# Ruling out fractional charges with products of consecutive integers: 7 electrons in 6 orbitals of the radical C[C](O)O

The radical C₂H₅O₂ (SMILES C[C](O)O, with its heavy atoms numbered from the left). Bond lengths in Å: C1–C2 1.49; C2–O3 1.37. We keep 7 electrons in 6 atom-centred combinations of ROHF/6-31G orbitals of the doublet, and freeze the other 26. They are 1 = sp(C2→O3), 2 = sp(O3→C2), 3 = sp(C1→C2), 4 = sp(C2→C1), 5 = p(O3), 6 = sp(C2). Only h_pp and the Coulomb integrals (pp|qq) are kept, with the mean field of the other repulsion integrals included in h.

H = Σ h_pq E_pq + ½ Σ (pq|rs) (E_pq E_rs − δ_qr E_ps), where E_pq = a†_p↑ a_q↑ + a†_p↓ a_q↓. It is defined by these rounded integrals, in millihartree, with h_pq = h_qp and (pq|rs) = (qp|rs) = (rs|pq). Any others are zero.
h11 = −3409, h22 = −3992, h33 = −2388, h44 = −3215, h55 = −3421, h66 = −2861
(11|11) = 798, (11|22) = 544, (11|33) = 363, (11|44) = 641, (11|55) = 424, (11|66) = 575, (22|22) = 1037, (22|33) = 262, (22|44) = 384, (22|55) = 773, (22|66) = 367, (33|33) = 775, (33|44) = 501, (33|55) = 234, (33|66) = 353, (44|44) = 839, (44|55) = 320, (44|66) = 584, (55|55) = 776, (55|66) = 313, (66|66) = 601

Proved bounds with decimals are rounded down, and the gaps between bounds come from the printed numbers. Means, estimates and other approximate numbers below are rounded one at a time, so a list of them can miss its exact total in the last digit, and one that shows as zero may just be small. The bounds and gains that are used to compare choices come from unrounded coefficients, so a proof with rounded ones can differ from them. Choices that are combined are tuned again together, so their gains do not simply add.

With no hopping, H depends only on the occupations n_p, which are 0, 1 or 2 and add up to 7:
H = Σ h_pp n_p + ½ Σ (pp|pp) n_p (n_p − 1) + Σ_{p<q} (pp|qq) n_p n_q.
Its lowest value E belongs to the best way of assigning whole electrons to the atoms' orbitals. Finding that is hard in general, and a lower bound that is to stay tight as a real molecule's bonds are pulled apart has to solve a problem of this type. The aim is to prove which assignment is best without listing them all.

## Letting the occupations be any real numbers

Eliminate n6 with the total, and complete the square in each of the others. The weights are all positive, and the constant that is left gives E ≥ −13332.9. All the squares vanish when every orbital has the same potential, as in electronegativity equalization, which happens at
n ≈ (0.49, 1.86, 0.95, 1.09, 1.49, 1.12).

## A good assignment

Rounding these so as to keep their total gives the occupations 021121, with the energy −13187. Now try moving one electron at a time.
From 021121, the best moves change the energy by −42 for 2 → 1, −86 for 5 → 1, 29 for 5 → 4 and −44 for 5 → 6. Take 5 → 1.
From 121111, the best moves change the energy by 115 for 1 → 4, 86 for 1 → 5, 42 for 1 → 6 and 44 for 2 → 5. None of them lowers it, so E ≤ −13273.

## Using that they are integers

Any sum q of occupations, with signs, is an integer, so (q − k)(q − k − 1) ≥ 0 for every integer k. Products of any two of the n_p and 2 − n_p are nonnegative too. We may subtract positive multiples of these from H, so long as its quadratic part stays positive, and complete the squares again. A product can help only if it is negative where the bound is now reached. And if the proof is to be exact, the product must be zero for the best assignment.

So in each round we use the unrounded occupations to evaluate (q − k)(q − k − 1) for every short sum q, with the k that makes it lowest, and every product of two of the n_p and 2 − n_p. Each table below has up to ten of the negative ones, picked to favour those that are short, strongly negative, and zero for our assignment. Rounding their tuned multiples can make the quadratic part negative, so we try five choices of safety margin and number of decimals, and keep the first whose bound rounds up to the highest integer.

## Round 1

With sums of up to four occupations, there are 302 products to choose from.

| product | its value there | gain, if it alone is added (computed) |
| --- | --- | --- |
| (n2 − 1)(n2 − 2) | −0.12 | 2 |
| (n5 − 1)(n5 − 2) | −0.25 | 26 |
| n1 (n1 − 1) | −0.25 | 22 |
| (n1 + n3 − 1)(n1 + n3 − 2) | −0.25 | 12 |
| (n1 + n4 − 1)(n1 + n4 − 2) | −0.24 | 13 |
| (n1 + n6 − 1)(n1 + n6 − 2) | −0.24 | 12 |
| (n2 + n5 − 3)(n2 + n5 − 4) | −0.23 | 36 |
| (n3 + n5 − 2)(n3 + n5 − 3) | −0.25 | 17 |
| (n4 + n5 − 2)(n4 + n5 − 3) | −0.24 | 9 |
| (n5 + n6 − 2)(n5 + n6 − 3) | −0.24 | 8 |

Each of these is zero for 121111.

Tuning all the multiples together, and leaving out those that add little, subtract
66(n2 − 1)(n2 − 2) + 15 n1 (n1 − 1) + 44(n1 + n4 − 1)(n1 + n4 − 2) + 47(n1 + n6 − 1)(n1 + n6 − 2) + 147(n2 + n5 − 3)(n2 + n5 − 4) + 23(n5 + n6 − 2)(n5 + n6 − 3)
Completing the squares exactly then gives E ≥ −13273.1.

## Result

Every assignment has an integer energy, so the bound can be rounded up. That proves that E = −13273 exactly for this Hamiltonian, and that no assignment is better than 121111. Letting the occupations be any real numbers made the first bound too low by about 60 millihartree.

# The same method for two C–F σ bonds and three lone pairs of difluorocarbene

Difluorocarbene (CF₂, SMILES F[C]F, with its heavy atoms numbered from the left). It lies in the yz plane. Bond lengths in Å: F1–C, C–F3 1.30. We keep 10 electrons in 7 atom-centred combinations of RHF/def2-SVP orbitals, and freeze the other 14. They are 1 = sp(F1→C), 2 = sp(C→F1), 3 = sp(C→F3), 4 = sp(F3→C), 5 = p(F1), 6 = p(F3), 7 = px(F1). Only h_pp and the Coulomb integrals (pp|qq) are kept, with the mean field of the other repulsion integrals included in h.

H = Σ h_pq E_pq + ½ Σ (pq|rs) (E_pq E_rs − δ_qr E_ps), where E_pq = a†_p↑ a_q↑ + a†_p↓ a_q↓. It is defined by these rounded integrals, in millihartree, with h_pq = h_qp and (pq|rs) = (qp|rs) = (rs|pq). Any others are zero.
h11 = −6783, h22 = −4625, h33 = −4414, h44 = −5611, h55 = −5911, h66 = −4844, h77 = −5800
(11|11) = 1213, (11|22) = 579, (11|33) = 421, (11|44) = 311, (11|55) = 908, (11|66) = 280, (11|77) = 870, (22|22) = 751, (22|33) = 632, (22|44) = 421, (22|55) = 457, (22|66) = 355, (22|77) = 472, (33|33) = 751, (33|44) = 579, (33|55) = 355, (33|66) = 457, (33|77) = 366, (44|44) = 1213, (44|55) = 280, (44|66) = 908, (44|77) = 284, (55|55) = 928, (55|66) = 259, (55|77) = 793, (66|66) = 928, (66|77) = 259, (77|77) = 835

With no hopping, H depends only on the occupations n_p, which are 0, 1 or 2 and add up to 10:
H = Σ h_pp n_p + ½ Σ (pp|pp) n_p (n_p − 1) + Σ_{p<q} (pp|qq) n_p n_q.
Its lowest value E belongs to the best way of assigning whole electrons to the atoms' orbitals.

## Letting the occupations be any real numbers

Eliminate n7 with the total, and complete the square in each of the others. The weights are all positive, and the constant that is left gives E ≥ −32376.1. All the squares vanish when every orbital has the same potential, as in electronegativity equalization, which happens at
n ≈ (2.36, 0.34, 0.35, 2.36, 1.27, 1.29, 2.03).

## A good assignment

Rounding these so as to keep their total gives the occupations 2112112, with the energy −32014. Now try moving one electron at a time.
From 2112112, the best moves change the energy by −170 for 2 → 5, −69 for 2 → 6, −67 for 3 → 5 and −170 for 3 → 6. Take 2 → 5.
From 2012212, the best moves change the energy by 103 for 3 → 2, 11 for 3 → 6, 101 for 5 → 6 and 140 for 7 → 6. None of them lowers it, so E ≤ −32184.

## Round 1

With sums of up to four occupations, there are 560 products to choose from.

| product | its value there | gain, if it alone is added (computed) |
| --- | --- | --- |
| (n1 − 2)(n1 − 3) | −0.23 | 16 |
| (n4 − 2)(n4 − 3) | −0.23 | 19 |
| (n5 − 1)(n5 − 2) | −0.20 | 6 |
| (n6 − 1)(n6 − 2) | −0.21 | 11 |
| n1 (2 − n4) | −0.85 | 19 |
| n2 (n2 − 1) | −0.22 | 9 |
| n3 (n3 − 1) | −0.23 | 10 |
| n4 (2 − n4) | −0.85 | 19 |
| (n2 + n5 − 1)(n2 + n5 − 2) | −0.24 | 6 |
| (n5 + n6 − 2)(n5 + n6 − 3) | −0.25 | 10 |

Each of these is zero for 2012212.

Tuning all the multiples together, and leaving out those that add little, subtract
90(n1 − 2)(n1 − 3) + 45(n5 − 1)(n5 − 2) + 141(n6 − 1)(n6 − 2) + 64 n3 (n3 − 1) + 34 n4 (2 − n4)
Completing the squares exactly then gives E ≥ −32283.6.

## Round 2

With the best multiples the quadratic part becomes flat in some directions, so the bound is now reached on a whole line or plane, and what matters is a product's mean over a distribution there. The distribution that the products so far can't rule out has means and variances of about
(2.15, 0.62, 0.02, 1.96, 1.17, 1.83, 2.26) and (0.13, 0.04, 0.02, 0.08, 0.14, 0.14, 0.00).

| product | its mean there | gain, if it alone is added (computed) |
| --- | --- | --- |
| (n7 − 2)(n7 − 3) | −0.19 | 3 |
| n1 (2 − n7) | −0.56 | 3 |
| n2 (n2 − 1) | −0.19 | 3 |
| n7 (2 − n7) | −0.59 | 3 |
| (n1 + n5 − 3)(n1 + n5 − 4) | −0.22 | 5 |
| (n1 − n6)(n1 − n6 − 1) | −0.22 | 2 |
| (n2 + n3)(n2 + n3 − 1) | −0.23 | 15 |
| (n2 − n4 + 2)(n2 − n4 + 1) | −0.22 | 3 |
| (n2 − n7 + 2)(n2 − n7 + 1) | −0.19 | 1 |
| (n3 + n7 − 2)(n3 + n7 − 3) | −0.18 | 2 |

Each of these is zero for 2012212.

Tuning all the multiples together, and leaving out those that add little, subtract in all
93.1(n1 − 2)(n1 − 3) + 45.5(n5 − 1)(n5 − 2) + 137.6(n6 − 1)(n6 − 2) + 67.1 n3 (n3 − 1) + 44.5 n4 (2 − n4) + 8 n7 (2 − n7) + 44.5(n1 + n5 − 3)(n1 + n5 − 4) + 75.5(n2 + n3)(n2 + n3 − 1)
Completing the squares exactly then gives E ≥ −32256.5.

## Round 3

With the best multiples the quadratic part becomes flat in some directions, so the bound is now reached on a whole line or plane, and what matters is a product's mean over a distribution there. The distribution that the products so far can't rule out has means and variances of about
(2.16, 0.39, 0.57, 1.97, 1.46, 1.55, 1.91) and (0.13, 0.13, 0.25, 0.06, 0.25, 0.25, 0.17).

| product | its mean there | gain, if it alone is added (computed) |
| --- | --- | --- |
| (2 − n1)(2 − n2) | −0.36 | 0 |
| n1 (2 − n1) | −0.48 | 0 |
| n2 (n2 − 1) | −0.11 | 0 |
| (n1 + n2 − 2)(n1 + n2 − 3) | −0.19 | 2 |
| (n2 − n7 + 2)(n2 − n7 + 1) | −0.20 | 1 |
| (n3 + n7 − 2)(n3 + n7 − 3) | −0.23 | 1 |
| (n4 + n6 − 3)(n4 + n6 − 4) | −0.18 | 20 |
| (n4 − n5)(n4 − n5 − 1) | −0.19 | 1 |
| (n1 + n2 + n4 − 4)(n1 + n2 + n4 − 5) | −0.25 | 4 |
| (n1 + n5 + n7 − 5)(n1 + n5 + n7 − 6) | −0.24 | 42 |

Each of these is zero for 2012212.

Tuning all the multiples together, and leaving out those that add little, subtract in all
17(n5 − 1)(n5 − 2) + 48(n6 − 1)(n6 − 2) + 46 n4 (2 − n4) + 8 n7 (2 − n7) + 52(n1 + n5 − 3)(n1 + n5 − 4) + 80(n2 + n3)(n2 + n3 − 1) + 62(2 − n1)(2 − n2) + 16 n2 (n2 − 1) + 243(n4 + n6 − 3)(n4 + n6 − 4) + 206(n1 + n5 + n7 − 5)(n1 + n5 + n7 − 6)
Completing the squares exactly then gives E ≥ −32184.6.

## Result

Every assignment has an integer energy, so the bound can be rounded up. That proves that E = −32184 exactly for this Hamiltonian, and that no assignment is better than 2012212. Letting the occupations be any real numbers made the first bound too low by about 192 millihartree.

# The same method for two C–F σ bonds and three lone pairs of difluorocarbene with its F1–C and C–F3 bonds stretched to 1.50 Å

Difluorocarbene (CF₂, SMILES F[C]F, with its heavy atoms numbered from the left), with its F1–C and C–F3 bonds stretched from 1.30 to 1.50 Å. It lies in the yz plane. We keep 10 electrons in 7 atom-centred combinations of RHF/def2-SVP orbitals, and freeze the other 14. They are 1 = sp(F1→C), 2 = sp(C→F1), 3 = sp(C→F3), 4 = sp(F3→C), 5 = p(F1), 6 = p(F3), 7 = px(F1). Only h_pp and the Coulomb integrals (pp|qq) are kept, with the mean field of the other repulsion integrals included in h.

H = Σ h_pq E_pq + ½ Σ (pq|rs) (E_pq E_rs − δ_qr E_ps), where E_pq = a†_p↑ a_q↑ + a†_p↓ a_q↓. It is defined by these rounded integrals, in millihartree, with h_pq = h_qp and (pq|rs) = (qp|rs) = (rs|pq). Any others are zero.
h11 = −6234, h22 = −4182, h33 = −4007, h44 = −5027, h55 = −5632, h66 = −4494, h77 = −5538
(11|11) = 1114, (11|22) = 495, (11|33) = 368, (11|44) = 260, (11|55) = 873, (11|66) = 239, (11|77) = 845, (22|22) = 723, (22|33) = 613, (22|44) = 368, (22|55) = 402, (22|66) = 318, (22|77) = 412, (33|33) = 723, (33|44) = 495, (33|55) = 318, (33|66) = 402, (33|77) = 324, (44|44) = 1114, (44|55) = 239, (44|66) = 873, (44|77) = 241, (55|55) = 914, (55|66) = 224, (55|77) = 793, (66|66) = 914, (66|77) = 224, (77|77) = 846

With no hopping, H depends only on the occupations n_p, which are 0, 1 or 2 and add up to 10:
H = Σ h_pp n_p + ½ Σ (pp|pp) n_p (n_p − 1) + Σ_{p<q} (pp|qq) n_p n_q.
Its lowest value E belongs to the best way of assigning whole electrons to the atoms' orbitals.

## Letting the occupations be any real numbers

Eliminate n7 with the total, and complete the square in each of the others. The weights are all positive, and the constant that is left gives E ≥ −30004.8. All the squares vanish when every orbital has the same potential, as in electronegativity equalization, which happens at
n ≈ (2.19, 0.52, 0.52, 2.14, 1.45, 1.36, 1.83).

## A good assignment

Rounding these so as to keep their total gives the occupations 2112112, with the energy −29772. Now try moving one electron at a time.
From 2112112, the best moves change the energy by −67 for 2 → 5, 17 for 2 → 6, −66 for 3 → 6 and 10 for 7 → 5. Take 2 → 5.
From 2012212, the best moves change the energy by 85 for 3 → 2, 67 for 5 → 2, 84 for 5 → 6 and 77 for 7 → 2. None of them lowers it, so E ≤ −29839.

## Round 1

With sums of up to four occupations, there are 560 products to choose from.

| product | its value there | gain, if it alone is added (computed) |
| --- | --- | --- |
| (n1 − 2)(n1 − 3) | −0.15 | 4 |
| (n4 − 2)(n4 − 3) | −0.12 | 2 |
| (n5 − 1)(n5 − 2) | −0.25 | 15 |
| (n6 − 1)(n6 − 2) | −0.23 | 15 |
| (n7 − 1)(n7 − 2) | −0.14 | 2 |
| n2 (n2 − 1) | −0.25 | 19 |
| n3 (n3 − 1) | −0.25 | 19 |
| (n1 + n6 − 3)(n1 + n6 − 4) | −0.25 | 11 |
| (n4 + n5 − 3)(n4 + n5 − 4) | −0.24 | 8 |
| (n4 + n6 − 3)(n4 + n6 − 4) | −0.25 | 89 |

Each of these is zero for 2012212.

Tuning all the multiples together, and leaving out those that add little, subtract
69(n5 − 1)(n5 − 2) + 38(n6 − 1)(n6 − 2) + 75 n2 (n2 − 1) + 323(n4 + n6 − 3)(n4 + n6 − 4)
Completing the squares exactly then gives E ≥ −29881.6.

## Round 2

With the best multiples the quadratic part becomes flat in some directions, so the bound is now reached on a whole line or plane, and what matters is a product's mean over a distribution there. The distribution that the products so far can't rule out has means and variances of about
(2.30, 0.05, 1.19, 2.05, 1.29, 1.06, 2.07) and (0.01, 0.05, 0.15, 0.01, 0.20, 0.05, 0.04).

| product | its mean there | gain, if it alone is added (computed) |
| --- | --- | --- |
| (n1 − 2)(n1 − 3) | −0.20 | 2 |
| n1 (2 − n1) | −0.69 | 2 |
| n7 (2 − n1) | −0.64 | 2 |
| (n1 + n3 − 3)(n1 + n3 − 4) | −0.17 | 0 |
| (n1 + n4 − 4)(n1 + n4 − 5) | −0.19 | 2 |
| (n2 + n5 − 1)(n2 + n5 − 2) | −0.17 | 0 |
| (n5 + n6 − 2)(n5 + n6 − 3) | −0.18 | 1 |
| (n5 + n7 − 3)(n5 + n7 − 4) | −0.17 | 2 |
| (n1 + n2 + n3 − 3)(n1 + n2 + n3 − 4) | −0.24 | 4 |
| (n1 + n3 + n6 − 4)(n1 + n3 + n6 − 5) | −0.25 | 0 |

Each of these is zero for 2012212.

Tuning all the multiples together, and leaving out those that add little, subtract in all
54.9(n5 − 1)(n5 − 2) + 62.2(n6 − 1)(n6 − 2) + 71.9 n2 (n2 − 1) + 300(n4 + n6 − 3)(n4 + n6 − 4) + 34.6(n5 + n7 − 3)(n5 + n7 − 4) + 31(n1 + n2 + n3 − 3)(n1 + n2 + n3 − 4)
Completing the squares exactly then gives E ≥ −29873.5.

## Round 3

With the best multiples the quadratic part becomes flat in some directions, so the bound is now reached on a whole line or plane, and what matters is a product's mean over a distribution there. The distribution that the products so far can't rule out has means and variances of about
(2.06, 0.96, −0.02, 2.33, 1.47, 1.37, 1.82) and (0.06, 0.04, 0.20, 0.00, 0.25, 0.23, 0.00).

| product | its mean there | gain, if it alone is added (computed) |
| --- | --- | --- |
| (n4 − 2)(n4 − 3) | −0.22 | 3 |
| (n7 − 1)(n7 − 2) | −0.14 | 0 |
| n1 (2 − n4) | −0.68 | 3 |
| n4 (2 − n4) | −0.78 | 3 |
| (n1 + n4 − 4)(n1 + n4 − 5) | −0.19 | 2 |
| (n1 + n5 − 3)(n1 + n5 − 4) | −0.19 | 4 |
| (n3 + n6 − 1)(n3 + n6 − 2) | −0.23 | 0 |
| (n3 − n5 + 2)(n3 − n5 + 1) | −0.25 | 0 |
| (n4 − n7)(n4 − n7 − 1) | −0.24 | 2 |
| (n1 + n2 + n5 − 4)(n1 + n2 + n5 − 5) | −0.25 | 0 |

Each of these is zero for 2012212.

Tuning all the multiples together, and leaving out those that add little, subtract in all
43(n5 − 1)(n5 − 2) + 65(n6 − 1)(n6 − 2) + 72 n2 (n2 − 1) + 289(n4 + n6 − 3)(n4 + n6 − 4) + 42(n5 + n7 − 3)(n5 + n7 − 4) + 29(n1 + n2 + n3 − 3)(n1 + n2 + n3 − 4) + 29(n4 − 2)(n4 − 3) + 12(n7 − 1)(n7 − 2) + 12(n1 + n4 − 4)(n1 + n4 − 5) + 27(n1 + n5 − 3)(n1 + n5 − 4)
Completing the squares exactly then gives E ≥ −29862.9.

## Round 4

With the best multiples the quadratic part becomes flat in some directions, so the bound is now reached on a whole line or plane, and what matters is a product's mean over a distribution there. The distribution that the products so far can't rule out has means and variances of about
(2.22, 0.08, 1.18, 2.00, 1.56, 1.07, 1.89) and (0.19, 0.07, 0.17, 0.00, 0.25, 0.07, 0.10).

| product | its mean there | gain, if it alone is added (computed) |
| --- | --- | --- |
| (2 − n1)(2 − n2) | −0.48 | 1 |
| n1 (2 − n1) | −0.67 | 2 |
| (n2 + n3 − 1)(n2 + n3 − 2) | −0.17 | 1 |
| (n2 − n7 + 2)(n2 − n7 + 1) | −0.15 | 0 |
| (n3 + n6 − 2)(n3 + n6 − 3) | −0.14 | 0 |
| (n5 + n6 − 2)(n5 + n6 − 3) | −0.13 | 0 |
| (n1 + n5 + n7 − 5)(n1 + n5 + n7 − 6) | −0.20 | 23 |
| (n1 + n5 − n3 − 2)(n1 + n5 − n3 − 3) | −0.24 | 1 |
| (n2 + n3 + n4 − 3)(n2 + n3 + n4 − 4) | −0.17 | 1 |
| (n2 + n3 + n6 − 2)(n2 + n3 + n6 − 3) | −0.20 | 7 |

Each of these is zero for 2012212.

Tuning all the multiples together, and leaving out those that add little, subtract in all
51(n5 − 1)(n5 − 2) + 46(n6 − 1)(n6 − 2) + 24 n2 (n2 − 1) + 261(n4 + n6 − 3)(n4 + n6 − 4) + 7(n7 − 1)(n7 − 2) + 40(n1 + n4 − 4)(n1 + n4 − 5) + 10(n1 + n5 − 3)(n1 + n5 − 4) + 26(n2 + n3 − 1)(n2 + n3 − 2) + 237(n1 + n5 + n7 − 5)(n1 + n5 + n7 − 6)
Completing the squares exactly then gives E ≥ −29839.6.

## Result

Every assignment has an integer energy, so the bound can be rounded up. That proves that E = −29839 exactly for this Hamiltonian, and that no assignment is better than 2012212. Letting the occupations be any real numbers made the first bound too low by about 166 millihartree.

# The same method for two C–F σ bonds and three lone pairs of difluorocarbene with its F1–C and C–F3 bonds stretched to 3.15 Å

Difluorocarbene (CF₂, SMILES F[C]F, with its heavy atoms numbered from the left), with its F1–C and C–F3 bonds stretched from 1.30 to 3.15 Å. It lies in the yz plane. We keep 10 electrons in 7 atom-centred combinations of RHF/def2-SVP orbitals, and freeze the other 14. They are 1 = p(F1→C), 2 = p(C→F1), 3 = p(C→F3), 4 = p(F3→C), 5 = p(F1), 6 = p(F3), 7 = px(F1). Only h_pp and the Coulomb integrals (pp|qq) are kept, with the mean field of the other repulsion integrals included in h.

H = Σ h_pq E_pq + ½ Σ (pq|rs) (E_pq E_rs − δ_qr E_ps), where E_pq = a†_p↑ a_q↑ + a†_p↓ a_q↓. It is defined by these rounded integrals, in millihartree, with h_pq = h_qp and (pq|rs) = (qp|rs) = (rs|pq). Any others are zero.
h11 = −4722, h22 = −2328, h33 = −2300, h44 = −3339, h55 = −4784, h66 = −3360, h77 = −4783
(11|11) = 866, (11|22) = 186, (11|33) = 170, (11|44) = 108, (11|55) = 798, (11|66) = 107, (11|77) = 798, (22|22) = 593, (22|33) = 532, (22|44) = 170, (22|55) = 177, (22|66) = 163, (22|77) = 177, (33|33) = 593, (33|44) = 186, (33|55) = 163, (33|66) = 177, (33|77) = 163, (44|44) = 866, (44|55) = 107, (44|66) = 798, (44|77) = 106, (55|55) = 908, (55|66) = 106, (55|77) = 817, (66|66) = 908, (66|77) = 105, (77|77) = 907

With no hopping, H depends only on the occupations n_p, which are 0, 1 or 2 and add up to 10:
H = Σ h_pp n_p + ½ Σ (pp|pp) n_p (n_p − 1) + Σ_{p<q} (pp|qq) n_p n_q.
Its lowest value E belongs to the best way of assigning whole electrons to the atoms' orbitals.

## Letting the occupations be any real numbers

Eliminate n7 with the total, and complete the square in each of the others. The weights are all positive, and the constant that is left gives E ≥ −22995.5. All the squares vanish when every orbital has the same potential, as in electronegativity equalization, which happens at
n ≈ (1.77, 0.80, 0.80, 1.65, 1.69, 1.56, 1.73).

## A good assignment

Rounding these so as to keep their total gives the occupations 2111212, with the energy −22196. Now try moving one electron at a time.
From 2111212, the best moves change the energy by −692 for 1 → 4, −692 for 1 → 6, −691 for 5 → 4 and −691 for 5 → 6. Take 1 → 4.
From 1112212, the best moves change the energy by 59 for 3 → 2, 0 for 4 → 6, 1 for 5 → 1 and 4 for 7 → 1. None of them lowers it, so E ≤ −22888.

## Round 1

With sums of up to four occupations, there are 560 products to choose from.

| product | its value there | gain, if it alone is added (computed) |
| --- | --- | --- |
| (n1 − 1)(n1 − 2) | −0.18 | 3 |
| (n4 − 1)(n4 − 2) | −0.23 | 10 |
| (n5 − 1)(n5 − 2) | −0.21 | 6 |
| (n6 − 1)(n6 − 2) | −0.25 | 17 |
| (n7 − 1)(n7 − 2) | −0.20 | 5 |
| n2 (n2 − 1) | −0.16 | 2 |
| n3 (n3 − 1) | −0.16 | 2 |
| (n1 + n7 − 3)(n1 + n7 − 4) | −0.25 | 15 |
| (n2 + n5 − 2)(n2 + n5 − 3) | −0.25 | 8 |
| (n3 + n5 − 2)(n3 + n5 − 3) | −0.25 | 8 |

Each of these is zero for 1112212.

Tuning all the multiples together, and leaving out those that add little, subtract
35.9(n1 − 1)(n1 − 2) + 48(n5 − 1)(n5 − 2) + 77(n6 − 1)(n6 − 2) + 40.3(n7 − 1)(n7 − 2) + 30.9 n2 (n2 − 1) + 29 n3 (n3 − 1)
Completing the squares exactly then gives E ≥ −22944.5.

## Round 2

With the best multiples the quadratic part becomes flat in some directions, so the bound is now reached on a whole line or plane, and what matters is a product's mean over a distribution there. The distribution that the products so far can't rule out has means and variances of about
(1.94, 0.79, 0.80, 1.22, 1.32, 2.00, 1.93) and (0.05, 0.17, 0.16, 0.00, 0.22, 0.00, 0.06).

| product | its mean there | gain, if it alone is added (computed) |
| --- | --- | --- |
| (n4 − 1)(n4 − 2) | −0.17 | 4 |
| (n1 + n2 − 2)(n1 + n2 − 3) | −0.16 | 0 |
| (n2 + n3 − 1)(n2 + n3 − 2) | −0.24 | 55 |
| (n2 + n7 − 2)(n2 + n7 − 3) | −0.18 | 0 |
| (n2 − n5 + 1)(n2 − n5) | −0.25 | 0 |
| (n4 + n6 − 3)(n4 + n6 − 4) | −0.17 | 21 |
| (n5 + n7 − 3)(n5 + n7 − 4) | −0.14 | 2 |
| (n1 + n2 + n7 − 4)(n1 + n2 + n7 − 5) | −0.22 | 0 |
| (n2 + n3 + n6 − 3)(n2 + n3 + n6 − 4) | −0.24 | 3 |
| (n2 + n3 − n4)(n2 + n3 − n4 − 1) | −0.23 | 2 |

Each of these is zero for 1112212.

Tuning all the multiples together, and leaving out those that add little, subtract in all
34(n1 − 1)(n1 − 2) + 45(n5 − 1)(n5 − 2) + 61(n6 − 1)(n6 − 2) + 42(n7 − 1)(n7 − 2) + 27(n4 − 1)(n4 − 2) + 280(n2 + n3 − 1)(n2 + n3 − 2) + 9(n5 + n7 − 3)(n5 + n7 − 4)
Completing the squares exactly then gives E ≥ −22888.3.

## Result

Every assignment has an integer energy, so the bound can be rounded up. That proves that E = −22888 exactly for this Hamiltonian, and that no assignment is better than 1112212. Letting the occupations be any real numbers made the first bound too low by about 108 millihartree.